A Peierls distortion of the Hubbard model with exchange on a branched chain with four sites per cell at n = 1

Spin-½ electrons move on an infinite one-dimensional lattice with sites A, B, C and D in each cell. Each cell's bonds, with the far end's cell offset in brackets, are of two types:
  α: A–B, B–C
  β: B–D, B–D(1)
Coordination numbers are 1 for A and C, 4 for B, and 2 for D.

  H = Σ_bonds [−t T_ij + J S_i·S_j] + Σ_sites (U/2) q_i²,

with T_ij = Σ_σ (c†_iσ c_jσ + h.c.), q_i = n_i − 1 and S_i the spin at i. Here t = 1, J = 0.5 and U = 5. There is n = 1 electron per site, and e is the ground-state energy per site. A static distortion multiplies t by 1 + u on A–B, and by 1 − u on B–C, at an elastic cost Ku² per site, with |u| ≤ 1. For which K does the minimum of Φ = e(u) + Ku² provably lie at u ≠ 0, and where?

Bounds on e, Φ and |u| are rounded outwards (lower ones down, upper ones up), and the limits on K down. Gaps come from the printed numbers.

Lower bounds come from Anderson's argument. In a symmetry-averaged state equivalent terms have equal means, so one cell of H has the same mean as any cluster operator h with the same total coefficient for each type of term. That mean is at least the lowest level of h over all particle numbers. The equivalent sites are A ~ C. At u ≠ 0 only the symmetries that keep the distortion count, so some types split. The coefficients are optimized on the sites A0 B0 C0 D0, and then on B0 A1 B1 C1 D1 B2 D2, in 0.7 s a point. Sites are named by position, so B1 is site B of cell 1. Upper bounds are from matrix-product states of bond dimension up to 56. The gap between the two is given relative to the energy 0.5623 that the undistorted trial state gains over uncorrelated sites, filled at random so as to minimize just the on-site terms. These have energy 0.

At u = 0, with sites numbered from 1 as listed, the coefficients on four sites round to
  h = −2(T_12 + T_23)/2 − 2 T_24 + (S_1·S_2 + S_2·S_3)/2 + S_2·S_4 + 5(q_1² + q_3²)/2 + 2.5 q_2² + 2.5 q_4².
With 0, 1, 2, … electrons the lowest levels are about 10.00, 5.05, 0.91, −1.39, −3.285, −1.39, 0.91, 5.05, 10.00. The proved minimum gives e ≥ −3.2852/4 = −0.8213.

At u = 0.5, the coefficients on four sites round to
  h = −1.5 T_12 − 0.5 T_23 − 2 T_24 + 0.5 S_1·S_2 + 0.5 S_2·S_3 + S_2·S_4 + 2.5 q_1² + 2.5 q_2² + 2.5 q_3² + 2.5 q_4².
The levels are about 10.00, 4.95, 0.75, −1.69, −3.424, −1.69, 0.75, 4.95, 10.00. The proved minimum gives e ≥ −3.4241/4 ≥ −0.8561.

The table's other lower bounds, including all those on 7 sites, come from separate certificates that are not shown. Unless stated otherwise, what follows uses the better lower bound in each row.
u | lower bound, 4 sites | lower bound, 7 sites | upper bound | gap
0 | −0.8213 | −0.5726 | −0.5623 | 1.8%
0.1 | −0.8227 | −0.5749 | – | –
0.2 | −0.8269 | −0.5818 | −0.5719 | 1.8%
0.3 | −0.8338 | −0.5930 | −0.5837 | 1.7%
0.4 | −0.8435 | −0.6084 | −0.5997 | 1.5%
0.5 | −0.8561 | −0.6277 | −0.6197 | 1.4%
0.6 | −0.8714 | −0.6505 | −0.6434 | 1.3%
0.8 | −0.9104 | −0.7060 | −0.7002 | 1.0%
1 | −0.9602 | −0.7727 | – | –

The lattice distorts if some trial state has Φ below the lower bound at u = 0:
  u = 0.2: −0.5719 is too high
  u = 0.3: (−0.5726 + 0.5837)/0.3² proves it for K < 0.123
  u = 0.4: (−0.5726 + 0.5997)/0.4² proves it for K < 0.169
  u = 0.5: (−0.5726 + 0.6197)/0.5² proves it for K < 0.188
  u = 0.6: (−0.5726 + 0.6434)/0.6² proves it for K < 0.196
  u = 0.8: (−0.5726 + 0.7002)/0.8² proves it for K < 0.199
So u ≠ 0 for every K < 0.199. The bound from four sites would prove nothing. If the trial energy at u = 0 were exact, the limit would be 0.240.

A symmetry reverses u, and e is concave in u since H is linear in it. So between grid points e lies above the chords of the lower bounds. At K = 0.16 the best trial state has Φ ≤ −0.7002 + 0.16 × 0.8² ≤ −0.5978.
range of u | slope of the chord | Φ is at least | verdict
0 to 0.1 | −0.023 | −0.5735 | excluded
0.1 to 0.2 | −0.069 | −0.5754 | excluded
0.2 to 0.3 | −0.112 | −0.5786 | excluded
0.3 to 0.4 | −0.154 | −0.5828 | excluded
0.4 to 0.5 | −0.193 | −0.5877 | excluded
0.5 to 0.6 | −0.228 | −0.5929 | excluded
0.6 to 0.8 | −0.2775 | −0.6036 | possible
0.8 to 1 | −0.3335 | −0.6127 | possible
Solving for the crossings, and rounding outwards, leaves 0.66 ≤ |u| ≤ 1.

At K = 0.11, u = 0.8 gives Φ ≤ −0.6298, which leaves 0.74 ≤ |u| ≤ 1. At K = 0.3, u = 0 gives Φ ≤ −0.5623, which leaves |u| ≤ 0.38. At K = 1, u = 0 gives Φ ≤ −0.5623, which leaves |u| ≤ 0.12.